The order of the low levels of BeH₂⁴⁺ (line with spacings R and 2R, R = 1.25 bohr)

Two electrons move in the continuum around fixed nuclei: Be, H(1) and H(2) lie on a line in that order, with spacings R and 2R, where R = 1.25. In atomic units Ĥ = h₁ + h₂ + 1/r₁₂, with h = −∇²/2 − 4/r_Be − 1/r_H(1) − 1/r_H(2). Energies omit the nuclear repulsion, 4/1.25 + 1/2.5 + 4/3.75 ≈ 4.667. The point group is C∞v, of whose rotations about the z axis only multiples of 45° are used to sort the states. Levels are numbered 1¹Σ⁺, 2¹Σ⁺, … in each sector. How much of their order can be proved?

Bounds are rounded outwards (lower ones down, upper ones up). Gaps come from the printed numbers.

The states of h below −0.799 are counted by the eigenvalues above 1 of its Birman–Schwinger kernel. Expanding that in 1950 Sturmians, with a bound on the rest, shows that eigenvalue number 33 is at most 0.984, so there are only 32: 12×σ + 6×π + 3×δ + φ. Gaussian orbitals |i⟩ approximate those, and 3×π + 7×σ + δ more allow for correlation. Bounds on their residuals prove h ≥ Σ eᵢ|i⟩⟨i| − 0.799(1 − P), where P projects on all 47. These are the main ones used below, with their radius about the centre of charge, their mean inverse distance from each kind of centre (which shows where they sit) and their e:

orbital | √⟨r²⟩ | ⟨1/r_Be⟩ | ⟨1/r_H(1)⟩ | ⟨1/r_H(2)⟩ | e
1σ | 0.928 | 4.00 | 0.81 | 0.27 | −9.074
2σ | 0.992 | 1.03 | 1.51 | 0.36 | −3.612
1π | 1.44 | 1.05 | 0.70 | 0.27 | −2.935
3σ | 1.94 | 1.05 | 0.51 | 0.23 | −2.716
4σ | 2.4 | 0.49 | 0.62 | 0.82 | −2.111
2π | 2.2 | 0.55 | 0.59 | 0.36 | −1.743
5σ | 2.4 | 0.55 | 0.71 | 0.36 | −1.733
1δ | 2.4 | 0.52 | 0.47 | 0.26 | −1.566
6σ | 2.9 | 0.48 | 0.52 | 0.77 | −1.513

Without repulsion a configuration has its bare energy, the sum of its e. A state with an electron outside P is only known to lie above −9.074 − 0.799 = −9.873, a ceiling on every bound from these orbitals. Bazley's projection restores part of the repulsion: by Cauchy–Schwarz, 1/r₁₂ is at least the operator that is (Q r₁₂ Q)⁻¹ on a set Q of configurations and 0 elsewhere, so that replacement lowers every level. Here Q holds all 2209 products, and the true Ĥ in the same space gives upper bounds (80 s). Each gap is relative to the level's distance below the one-electron ion at −9.072.

level | leading configuration (uncertified) | its bare energy | lower | upper | gap
1¹Σ⁺ | (1σ)² 98% | −9.074 − 9.074 = −18.148 | −15.953 | −15.796 | 2.3%
1³Σ⁺ | 1σ 2σ 97% | −9.074 − 3.612 = −12.686 | −11.864 | −11.854 | 0.36%
2¹Σ⁺ | 1σ 2σ 94% | −9.074 − 3.612 = −12.686 | −11.765 | −11.736 | 1.1%
1³Π | 1σ 1π 95% | −9.074 − 2.935 = −12.009 | −11.143 | −11.131 | 0.58%
1¹Π | 1σ 1π 91% | −9.074 − 2.935 = −12.009 | −11.073 | −11.049 | 1.2%
2³Σ⁺ | 1σ 3σ 95% | −9.074 − 2.716 = −11.790 | −11.009 | −11.000 | 0.47%
3¹Σ⁺ | 1σ 3σ 90% | −9.074 − 2.716 = −11.790 | −10.919 | −10.894 | 1.4%
3³Σ⁺ | 1σ 4σ 90% | −9.074 − 2.111 = −11.185 | −10.791 | −10.785 | 0.35%
4¹Σ⁺ | 1σ 4σ 85% | −9.074 − 2.111 = −11.185 | −10.772 | −10.760 | 0.71%
2³Π | 1σ 2π 89% | −9.074 − 1.743 = −10.817 | −10.339 | −10.325 | 1.1%
2¹Π | 1σ 2π 86% | −9.074 − 1.743 = −10.817 | −10.326 | −10.309 | 1.4%
4³Σ⁺ | 1σ 5σ 83% | −9.074 − 1.733 = −10.807 | −10.301 | −10.287 | 1.2%
5¹Σ⁺ | 1σ 5σ 83% | −9.074 − 1.733 = −10.807 | −10.294 | −10.278 | 1.3%
1³Δ | 1σ 1δ 92% | −9.074 − 1.566 = −10.640 | −10.177 | −10.164 | 1.2%
1¹Δ | 1σ 1δ 92% | −9.074 − 1.566 = −10.640 | −10.176 | −10.163 | 1.2%
5³Σ⁺ | 1σ 6σ 80% | −9.074 − 1.513 = −10.587 | −10.168 | −10.152 | 1.5%

The same calculation puts every other level at −10.133 or above, so exactly 5·1 + 3·2 + 5·3 + 3·6 = 44 states lie lower, counting each level's spin and spatial degeneracy. The proved order is 1¹Σ⁺ < 1³Σ⁺ < 2¹Σ⁺ < 1³Π < 1¹Π < 2³Σ⁺ < 3¹Σ⁺ < 3³Σ⁺ < 4¹Σ⁺ < {2³Π, 2¹Π} < {4³Σ⁺, 5¹Σ⁺} < {1³Δ, 1¹Δ, 5³Σ⁺}, with overlapping enclosures in braces.

Separate Temple–Lehmann bounds with correlated Gaussians, listed only where they beat Bazley's and at least halve the gap, narrow 1¹Σ⁺ to [−15.8042103, −15.8041977], 1³Σ⁺ to [−11.855595, −11.855451], 2¹Σ⁺ to [−11.7409, −11.7388], 1³Π to [−11.13495, −11.13245] and 3¹Σ⁺ to [−10.8994, −10.8961].

Where one configuration makes up at least half of both a triplet and a singlet of the same symmetry, the best of these enclosures test Hund's rule. The means are those of the pure configuration in each spin:

configuration | levels | ⟨r₁₂⟩ | ⟨1/r₁₂⟩ | singlet − triplet | lower level
1σ 2σ | 1³Σ⁺, 2¹Σ⁺ | 1.34, 1.28 | 0.874, 1.04 | [0.114551, 0.116795] | triplet
1σ 1π | 1³Π, 1¹Π | 1.28, 1.21 | 0.940, 1.09 | [0.05945, 0.08595] | triplet
1σ 3σ | 2³Σ⁺, 3¹Σ⁺ | 1.43, 1.39 | 0.836, 1.01 | [0.1006, 0.1129] | triplet
1σ 4σ | 3³Σ⁺, 4¹Σ⁺ | 2.84, 2.83 | 0.447, 0.488 | [0.013, 0.031] | triplet
1σ 2π | 2³Π, 2¹Π | 2.31, 2.30 | 0.529, 0.551 | [−0.001, 0.030] | undecided
1σ 5σ | 4³Σ⁺, 5¹Σ⁺ | 2.29, 2.29 | 0.544, 0.556 | [−0.007, 0.023] | undecided
1σ 1δ | 1³Δ, 1¹Δ | 2.26, 2.26 | 0.515, 0.518 | [−0.012, 0.014] | undecided